Testing eleven moments of four fermion modes

The c are fermion operators, and n = c†c. Does any state have these means?
  (a) ⟨n₁⟩ = 0.78, ⟨n₄⟩ = 0.16, ⟨n₁n₂⟩ = 0.44, ⟨n₂n₄⟩ = 0.1, ⟨n₃n₄⟩ = 0.06, ⟨c†₁c₄⟩ = 0.02, ⟨n₁c†₂c₄⟩ = −0.2, ⟨n₁c†₃c₄⟩ = −0.2, ⟨n₂c†₁c₄⟩ = 0.1, ⟨n₄c†₂c₃⟩ = 0, ⟨c†₁c†₃c₄c₂⟩ = 0
  (b) ⟨n₁⟩ = 0.5, ⟨n₄⟩ = 0.5, ⟨n₁n₂⟩ = 0.1, ⟨n₂n₄⟩ = 0.2, ⟨n₃n₄⟩ = 0.2, ⟨c†₁c₄⟩ = 0, ⟨n₁c†₂c₄⟩ = −0.3, ⟨n₁c†₃c₄⟩ = 0.2, ⟨n₂c†₁c₄⟩ = 0, ⟨n₄c†₂c₃⟩ = −0.1, ⟨c†₁c†₃c₄c₂⟩ = 0.2
  (c) ⟨n₁⟩ = 0.3, ⟨n₄⟩ = 0.3, ⟨n₁n₂⟩ = 0.05, ⟨n₂n₄⟩ = 0.2, ⟨n₃n₄⟩ = 0.05, ⟨c†₁c₄⟩ = 0.2, ⟨n₁c†₂c₄⟩ = 0.05, ⟨n₁c†₃c₄⟩ = 0.1, ⟨n₂c†₁c₄⟩ = 0.1, ⟨n₄c†₂c₃⟩ = 0.1, ⟨c†₁c†₃c₄c₂⟩ = −0.2
  (d) ⟨n₁⟩ = 1, ⟨n₄⟩ = 0.26, ⟨n₁n₂⟩ = 0.34, ⟨n₂n₄⟩ = 0.16, ⟨n₃n₄⟩ = 0, ⟨c†₁c₄⟩ = −0.32, ⟨n₁c†₂c₄⟩ = 0, ⟨n₁c†₃c₄⟩ = 0.4, ⟨n₂c†₁c₄⟩ = −0.42, ⟨n₄c†₂c₃⟩ = 0, ⟨c†₁c†₃c₄c₂⟩ = 0.36

(a) For A = x₁·n₁ + x₂·c†₂c₁ + x₃·c†₂c₄ + x₄·c†₃c₄ with real x, every state has ⟨A†A⟩ = xᵀMx ≥ 0 (the G condition). Here Mᵢⱼ is the real part of ⟨Oᵢ†Oⱼ⟩, for the operators O in A. The given means are real, so the adjoint of each operator has the same mean:
  M₁₁ = ⟨n₁⟩; M₁₂ = 0; M₁₃ = ⟨n₁c†₂c₄⟩; M₁₄ = ⟨n₁c†₃c₄⟩
  M₂₂ = ⟨n₁⟩ − ⟨n₁n₂⟩; M₂₃ = ⟨c†₁c₄⟩ − ⟨n₂c†₁c₄⟩; M₂₄ = ⟨c†₁c†₃c₄c₂⟩
  M₃₃ = ⟨n₄⟩ − ⟨n₂n₄⟩; M₃₄ = −⟨n₄c†₂c₃⟩
  M₄₄ = ⟨n₄⟩ − ⟨n₃n₄⟩
With the given numbers, M = [[0.78, 0, −0.2, −0.2], [0, 0.34, −0.08, 0], [−0.2, −0.08, 0.06, 0], [−0.2, 0, 0, 0.1]]. No principal 2 × 2 minor is negative. Completing squares,
  50xᵀMx = 5(−2x₁ + x₄)² + (1/17)(17x₂ − 4x₃)² + (5/119)(−34x₁ + 7x₃)² − (207/7)x₁².

The squared forms are independent, so a negative coefficient makes xᵀMx negative for some x, and no state has these means. For example, A = n₁ + 2c†₂c₄ + c†₃c₄ demands ⟨n₁⟩ + 5⟨n₄⟩ − 4⟨n₂n₄⟩ − ⟨n₃n₄⟩ + 4⟨n₁c†₂c₄⟩ + 2⟨n₁c†₃c₄⟩ − 4⟨n₄c†₂c₃⟩ ≥ 0, but 0.78 + 5·0.16 − 4·0.1 − 0.06 + 4·(−0.2) + 2·(−0.2) = −0.08.

(b) With the given numbers, M = [[0.5, 0, −0.3, 0.2], [0, 0.4, 0, 0.2], [−0.3, 0, 0.3, 0.1], [0.2, 0.2, 0.1, 0.3]]. Completing squares,
  10xᵀMx = (2x₂ + x₄)² + (1/2)(2x₁ + x₃ + 2x₄)² + (1/3)(3x₁ − 4x₃)² − (17/6)x₃².

No state has these means: A = n₁ + c†₂c₄ − c†₃c₄ demands ⟨n₁⟩ + 2⟨n₄⟩ − ⟨n₂n₄⟩ − ⟨n₃n₄⟩ + 2⟨n₁c†₂c₄⟩ − 2⟨n₁c†₃c₄⟩ + 2⟨n₄c†₂c₃⟩ ≥ 0, but 0.5 + 2·0.5 − 0.2 − 0.2 + 2·(−0.3) − 2·0.2 + 2·(−0.1) = −0.1.

(c) With the given numbers, M = [[0.3, 0, 0.05, 0.1], [0, 0.25, 0.1, −0.2], [0.05, 0.1, 0.1, −0.1], [0.1, −0.2, −0.1, 0.25]]. Completing squares,
  20xᵀMx = (1/5)(5x₂ + 2x₃ − 4x₄)² + (1/6)(6x₁ + x₃ + 2x₄)² + (1/255)(−11x₃ + 17x₄)² + (19/34)x₃².

No square has a negative coefficient, which proves nothing by itself. But the means are those of |1100⟩ + 2|1010⟩ + |1001⟩ + 3|0110⟩ − 2|0101⟩ − |0011⟩ (created in the order of the modes), of squared norm 20.

(d) With the given numbers, M = [[1, 0, 0, 0.4], [0, 0.66, 0.1, 0.36], [0, 0.1, 0.1, 0], [0.4, 0.36, 0, 0.26]]. Completing squares,
  50xᵀMx = 5(x₂ + x₃)² + 2(5x₁ + 2x₄)² + (1/5)(18x₂ + 5x₄)² − (184/5)x₂².

No state has these means: A = n₁ + c†₂c₁ − 2c†₃c₄ demands 2⟨n₁⟩ + 4⟨n₄⟩ − ⟨n₁n₂⟩ − 4⟨n₃n₄⟩ − 4⟨n₁c†₃c₄⟩ − 4⟨c†₁c†₃c₄c₂⟩ ≥ 0, but 2 + 4·0.26 − 0.34 − 4·0.4 − 4·0.36 = −0.34.